Handy–Bessis bounds for the potential −0.5/r + 0.25r (five dimensions, ℓ = 3)

A particle in five dimensions has H = ½p² + V(r), with V = −0.5/r + 0.25r and ħ = m = 1. Its angular momentum is ℓ = 3. Bound the lowest level of this sector, E₀.

Bounds, including derived ones, are rounded outwards (lower ones down, upper ones up). Widths and widening factors come from the printed numbers.

The reduced radial function u obeys −0.5u″ + Uu = Eu, with U = 10r⁻² − 0.5r⁻¹ + 0.25r, and vanishes at the origin like r⁵. The lowest state has no node, so μₜ = ∫rᵗ Gu dr, with G = r⁵, are the moments of a positive measure. For a test function Gh, (H − E)Gh = GR with
  R = −0.5h″ − 5r⁻¹h′ + (0.25r − 0.5r⁻¹ − E)h.
At E = E₀, ∫GRu dr = 0. Taking h = rᵗ gives
  0.25μₜ₊₁ − Eμₜ − 0.5μₜ₋₁ − 0.5t(t + 9)μₜ₋₂ = 0
With μ₀ = 1, in terms of E and μ₁,
  μ₋₁ = −2E + 0.5μ₁
  μ₂ = 2 − 40E + 10μ₁ + 4Eμ₁
  μ₃ = 44 + 8E − 160E² + 2μ₁ + 40Eμ₁ + 16E²μ₁
  μ₄ = 4 + 96E + 32E² − 640E³ + 92μ₁ + 16Eμ₁ + 160E²μ₁ + 64E³μ₁
  μ₅ = 296 − 4128E + 64E² + 128E³ − 2560E⁴ + 1044μ₁ + 864Eμ₁ + 96E²μ₁ + 640E³μ₁ + 256E⁴μ₁

Their Hankel matrix must be positive, also when weighted by r⁻¹. For instance,
  μ₂ − μ₁² = 2 − 40E + 10μ₁ + 4Eμ₁ − μ₁² ≥ 0
  μ₁μ₃ − μ₂² = −4 + 160E − 1600E² + 4μ₁ + 792Eμ₁ + 160E²μ₁ − 98μ₁² − 40Eμ₁² ≥ 0
Where that fails, some h has R > 0, which the integral above forbids at E₀. At E = 1.57,
  h = r⁵ + 5000r⁴ − 160000r³ + 1930000r² − 10427000r + 21470000
  h′ = 5r⁴ + 20000r³ − 480000r² + 3860000r − 10427000
  h″ = 20r³ + 60000r² − 960000r + 3860000
  R = 0.25r⁶ + 1248.43r⁵ − 47850.5r⁴ + 731165r³ − 5686850r² + 23652890r − 49724400 + 41400000r⁻¹
R is positive for r > 0, with minimum 1400 at r ≈ 6.24. As h > 0 too, the local energy E + R/h exceeds E, and E₀ > 1.57 (Barta).
At E = 2,
  h = r⁷ + 200r⁶ − 11000r⁵ + 216000r⁴ − 1980000r³ + 7740000r² − 1700000r − 46740000
  h′ = 7r⁶ + 1200r⁵ − 55000r⁴ + 864000r³ − 5940000r² + 15480000r − 1700000
  h″ = 42r⁵ + 6000r⁴ − 220000r³ + 2592000r² − 11880000r + 15480000
  R = 0.25r⁸ + 48r⁷ − 3150.5r⁶ + 75844r⁵ − 930500r⁴ + 6172000r³ − 20531000r² + 23485000r + 9190000 + 31870000r⁻¹
R is positive for r > 0, with minimum 11000 at r ≈ 9.33. Here h changes sign at r ≈ 7.73. Kept only where h < 0, so that hR < 0, the test function is a trial state of energy below E, so E₀ < 2.
The table has the best bounds found as more moments are used, each with an exactly checked h. Diagonalization guides the search for E. The interval's width is relative to the first excitation energy in this sector, E₁ − E₀ ≈ 0.391.

moments up to | matrix size | E₀ | width | seconds
r² | 2 | none | — | 0.02
r⁴ | 3 | [1.17, 6.10] | 13 | 0.06
r⁶ | 4 | [1.57, 2.83] | 3.2 | 0.04
r⁸ | 5 | [1.697, 1.93] | 0.60 | 0.04
r¹⁰ | 6 | [1.7099, 1.739] | 0.074 | 0.04
r¹² | 7 | [1.7104, 1.7158] | 0.014 | 0.05
r¹⁴ | 8 | [1.7135, 1.71489] | 0.0036 | 0.06
r¹⁶ | 9 | [1.714612, 1.71482] | 5.3×10⁻⁴ | 0.07
r²⁰ | 11 | [1.7146544, 1.7146612] | 1.7×10⁻⁵ | 0.1
r²⁴ | 13 | [1.71465929, 1.71465951] | 5.6×10⁻⁷ | 0.1
r²⁸ | 15 | [1.714659350, 1.714659357] | 1.8×10⁻⁸ | 0.2

With moments up to r¹⁰: leaving out the matrix weighted by r⁻¹ widens the interval to [1.7099, 1.78], by a factor of 2.4. Any positive factor may multiply both the measure and the test function, which changes the recursion. With moments up to r¹⁰, and factors scaled to the diagonalized state's size:

factor | E₀ | width
exp(−0.5r) | [1.7135, 1.7155] | 0.0051
exp(−r) | [1.71425, 1.71476] | 0.0013
exp(−3r) | [1.701, 1.729] | 0.072

With the factor exp(−r),
  R = −0.5h″ + (1 − 5r⁻¹)h′ + (0.25r − 0.5 + 4.5r⁻¹ − E)h
  0.25μₜ₊₁ − [0.5 + E]μₜ + 0.5(2t + 9)μₜ₋₁ − 0.5t(t + 9)μₜ₋₂ = 0
At E = 1.714,
  h = r⁷ − 36r⁶ + 480r⁵ − 2660r⁴ + 3430r³ + 10520r² + 8930r + 49000
  h′ = 7r⁶ − 216r⁵ + 2400r⁴ − 10640r³ + 10290r² + 21040r + 8930
  h″ = 42r⁵ − 1080r⁴ + 9600r³ − 31920r² + 20580r + 21040
  R = 0.25r⁸ − 11.214r⁷ + 211.204r⁶ − 2161.72r⁵ + 12926.74r⁴ − 44374.02r³ + 73826.22r² − 881.02r − 175091 + 175850r⁻¹
R is positive for r > 0, with minimum 1.5 at r ≈ 4.36. Also h > 0, so E₀ > 1.714.
At E = 1.721,
  h = r⁵ − 28r⁴ + 263r³ − 780r² − 500r + 300
  h′ = 5r⁴ − 112r³ + 789r² − 1560r − 500
  h″ = 20r³ − 336r² + 1578r − 1560
  R = 0.25r⁶ − 9.221r⁵ + 137.438r⁴ − 1052.123r³ + 4307.88r² − 8618.5r + 5163.7 + 3850r⁻¹
R is positive for r > 0, with minimum 0.58 at r ≈ 6.05. Here h changes sign at r ≈ 0.391 and 9.57, so E₀ < 1.721.

moments up to | E₀ with this factor | width | seconds
r² | ≥ 1.62 | — | 0.02
r⁴ | [1.673, 1.79] | 0.30 | 0.02
r⁶ | [1.700, 1.7195] | 0.050 | 0.03
r⁸ | [1.7141, 1.7183] | 0.011 | 0.03
r¹⁰ | [1.71425, 1.71476] | 0.0013 | 0.05
r¹² | [1.714644, 1.714690] | 1.2×10⁻⁴ | 0.06
r¹⁴ | [1.7146580, 1.714665] | 1.8×10⁻⁵ | 0.07
r¹⁶ | [1.7146583, 1.71465951] | 3.1×10⁻⁶ | 0.07
r²⁰ | [1.714659350, 1.714659360] | 2.6×10⁻⁸ | 0.1

Together, these bounds put E₀ in [1.714659350, 1.714659357].

Perturbation theory about the Coulomb potential −5/r, whose lowest state is r⁵ exp(−r), multiplies that state by 1 + h₁ + h₂ + …, with
  h₁ = 0.9r − 0.125r²
  h₂ = (3708r² − 980r³ + 75r⁴)/9600
Its partial sums, of the terms as rounded, compare with the best bounds on E₀ as follows.

order | energy term | sum | (sum − nearer bound)/(E₁ − E₀)
0 and 1 | 1.775 | 1.7750 | 0.15
2 | −159/800 ≈ −0.1988 | 1.5762 | −0.35
3 | 3993/6400 ≈ 0.6239 | 2.2001 | 1.2
4 | ≈ −2.6215 | −0.4214 | −5.5
5 | ≈ 13.1262 | 12.7048 | 28

Let E* be the lowest level for ℓ = 4. With test functions r⁶ exp(−r) h,
  R = −0.5h″ + (1 − 6r⁻¹)h′ + (0.25r − 0.5 + 5.5r⁻¹ − E)h
  0.25μₜ₊₁ − [0.5 + E]μₜ + 0.5(2t + 11)μₜ₋₁ − 0.5t(t + 11)μₜ₋₂ = 0
  μ₋₁ = (2 + 4E − μ₁)/22
  μ₂ = (−262 + 48E + 10μ₁ + 44Eμ₁)/11
  μ₃ = (48 − 952E + 192E² − 310μ₁ + 128Eμ₁ + 176E²μ₁)/11
At E = 1.9468,
  h = r⁷ − 35r⁶ + 400r⁵ − 770r⁴ − 15700r³ + 95650r² − 133100r + 195300
  h′ = 7r⁶ − 210r⁵ + 2000r⁴ − 3080r³ − 47100r² + 191300r − 133100
  h″ = 42r⁵ − 1050r⁴ + 8000r³ − 9240r² − 94200r + 191300
  R = 0.25r⁸ − 11.1968r⁷ + 198.138r⁶ − 1636.72r⁵ + 3944.036r⁴ + 39012.26r³ − 377661.42r² + 1421569.08r − 2586460.04 + 1872750r⁻¹
R is positive for r > 0, with minimum 12 at r ≈ 5.13. Also h > 0, so E* > 1.9468.
At E = 1.954,
  h = r⁵ − 29r⁴ + 280r³ − 830r² − 820r + 1170
  h′ = 5r⁴ − 116r³ + 840r² − 1660r − 820
  h″ = 20r³ − 348r² + 1680r − 1660
  R = 0.25r⁶ − 9.704r⁵ + 151.666r⁴ − 1210.12r³ + 5081.82r² − 9800.22r + 2588.82 + 11355r⁻¹
R is positive for r > 0, with minimum 1.7 at r ≈ 4.00. Here h changes sign at r ≈ 0.868 and 10.1, so E* < 1.954.
Moments up to r²⁰ put E* in [1.947842912, 1.947842929], and E* − E₀ in [0.233183555, 0.233183579].